Sums of squares for the gap of a 5-state chain with a matrix-product ground state

On an infinite chain with the states |0⟩, |1⟩, |2⟩, |3⟩, |4⟩, Ω has amplitudes ⋯A(s₁)A(s₂)⋯, where
A(0) = [[0,0,2], [0,0,0], [0,1,0]]
A(1) = [[0,1,0], [0,0,0], [−1,0,0]]
A(2) = [[2,0,0], [0,2,0], [0,0,0]]
A(3) = [[0,2,0], [0,0,0], [0,0,0]]
A(4) = [[0,0,1], [−2,0,0], [0,0,0]]
In H = Σhᵢ, each h = P₁ + P₂ + 2P₃ + 3P₄ + P₅ acts on 2 adjacent sites. The P's project on the spans of these vectors:
P₁: |03⟩; |30⟩; |31⟩; |33⟩
P₂: |00⟩ − |21⟩; |23⟩ − |32⟩; |00⟩ + |04⟩ − |12⟩; |00⟩ + |21⟩ − |23⟩; |00⟩ − 2|40⟩ + 4|44⟩
P₃: |22⟩ + |34⟩ + |43⟩; 2|01⟩ − |34⟩; |01⟩ + |22⟩ + 2|41⟩; |10⟩ − 2|14⟩ + |34⟩
P₄: |02⟩ + |13⟩; |02⟩ + 2|11⟩
P₅: |20⟩ − 2|24⟩ + 2|42⟩
Bound the bulk gap Δ.

All bounds are rounded outwards (lower ones down, upper ones up). The percentage width comes from the printed bounds, as does the percentage after “at least”, which is rounded down.

The entries of A(s₁)A(s₂) give the 2-site states that occur in Ω:
(1,1): −2|01⟩ − 2|14⟩ + 4|22⟩ − 4|34⟩ − |41⟩
(1,2): 2|00⟩ + 2|12⟩ + 2|21⟩ + 4|23⟩ + 4|32⟩ + |40⟩
(1,3): 4|20⟩ + 2|24⟩
(2,1): −4|24⟩ − 4|42⟩
(2,2): 4|22⟩ − 2|41⟩ − 4|43⟩
(2,3): −4|40⟩ − 2|44⟩
(3,1): −2|04⟩ − 2|12⟩
(3,2): 2|02⟩ − |11⟩ − 2|13⟩
(3,3): −2|10⟩ − |14⟩
They span 9 of 25 dimensions. Products of length 2 span all 3×3 matrices and 3 sites have exactly 9 zero-energy states. So on any longer stretch those differ only by their end indices, and Ω is the infinite chain's only one.

The transfer map E(X) = ΣA(s)XA(s)ᵀ is [[4,5,5], [4,4,0], [1,1,0]] on X₁₁,X₂₂,X₃₃ and [[4,0,−2], [0,0,0], [−1,2,0]] on X₁₂,X₂₃,X₃₁ (likewise transposed). From (x + 1)x³(x − 9)(x² − 4x − 2)² = 0 its top eigenvalue is λ = 9, with left eigenvector L = diag(9, 10, 5) and right R = diag(5, 4, 1). The next in modulus is 4.45, so the correlation length is 1.42.

One site has density matrix [[56,0,0,0,18], [0,61,0,72,0], [0,0,340,0,0], [0,72,0,144,0], [18,0,0,0,209]]/810. A single mode Σₓe^(ikx)(Oₓ − ⟨O⟩)Ω is orthogonal to Ω, so Δ is at most its energy f/S, where f and S are the Fourier sums over all x of ⟨O₀†HOₓ⟩ and of the connected Cₓ = ⟨O₀†Oₓ⟩. The 9 best distinct bounds from the |s⟩⟨t| (all of these have ⟨O⟩ = 0), with k the best multiple of π/2 or π/3 for each O:
O | C₀, C₁, C₂ | f | k | S | Δ ≤
|0⟩⟨3| | 8/45, 0, 0 | 0.209 | 0 | 8/45 | 1.18
|2⟩⟨0| | 28/405, 0, 32/3645 | 0.103 + (16/3645) cos k | π | 0.0870 | 1.14
|2⟩⟨1| | 61/810, 8/405, 52/3645 | 0.1186 + 0.02149 cos k | 0 | 0.1704 | 0.823
|2⟩⟨3| | 8/45, 32/405, 128/3645 | 0.2232 + 0.1351 cos k | 0 | 184/387 | 0.754
|2⟩⟨4| | 209/810, 80/729, 356/6561 | 0.345 + 0.177 cos k | 0 | 0.692 | 0.755
|3⟩⟨2| | 34/81, 32/405, 128/3645 | 0.701 + 0.129 cos k | 0 | 0.717 | 1.16
|4⟩⟨1| | 61/810, 1/81, 0 | 0.09055 + 0.003884 cos k | 0 | 1/10 | 0.945
|4⟩⟨2| | 34/81, 80/729, 356/6561 | 0.506 + 0.106 cos k | 0 | 0.854 | 0.717
|4⟩⟨3| | 8/45, 0, 0 | 0.2345 − (256/3645) cos k | 0 | 8/45 | 0.925
Optimizing a plane wave of one tensor B that replaces the A's on 1, 2, 3 sites (36, 180, 900 parameters, 7 s) gives Δ ≤ 0.175, 0.168, 0.167 at k = 0.

Lower bounds. Let εₘ be the least nonzero level of m consecutive terms with open ends. Terms more than 1 apart commute, so their products are ≥ 0, and ‖h‖ ≤ 3. Squaring the block and adding its translates, as Knabe did, then gives Δ ≥ (mεₘ − 3)/(m − 1), which no length below makes positive. More flexibly, a semidefinite program makes Σᵢⱼhᵢhⱼ/(m − |i − j|) − γΣhᵢ/m + Y⊗1 − 1⊗Y ≥ 0 on the block, where Y acts on the excited states of m − 1 terms, within each class of strings that they connect. Over all translates Y cancels and only distant products are missing, so H² ≥ γH and Δ ≥ γ.
m | largest matrix | εₘ ≥ | unknowns in Y | γ | seconds
2 | 41 | 0.2335 | 33 | fails (≈ −0.29) | 0.08
3 | 206 | 0.2143 | 1945 | 0.138 | 6

What mattered at m = 3. Each version of that inequality is limited by a worst block state (uncertified), whose products at distance 0, 1, … add up to about the best γ, in units of its energy. With Y = 0 it has 14, 58, 28% of its energy on successive terms, whereas Y forces equal shares.
version | % of its energy in the leading parts of h | products by distance | γ
Y = 0 | P₂: 32, P₃: 24, P₄: 21, P₁: 18, the rest: 5 | 1.652, −2.025, 0.056 | none
no products beyond distance 1 | P₂: 45, P₅: 18, P₁: 16, P₃: 13, the rest: 8 | 1.288, −1.291 | none
full | P₂: 48, P₁: 18, P₅: 17, P₃: 12, the rest: 5 | 1.212, −1.121, 0.048 | 0.138
The best trial state puts 9, 51, 11, 6, 23% of its energy in P₁, P₂, P₃, P₄, P₅.

So 0.138 ≤ Δ ≤ 0.167, a width of 17% of the upper bound. The level ε₃ exceeds Δ by at least 28%. A ring of 6 sites has gap 0.164 (uncertified).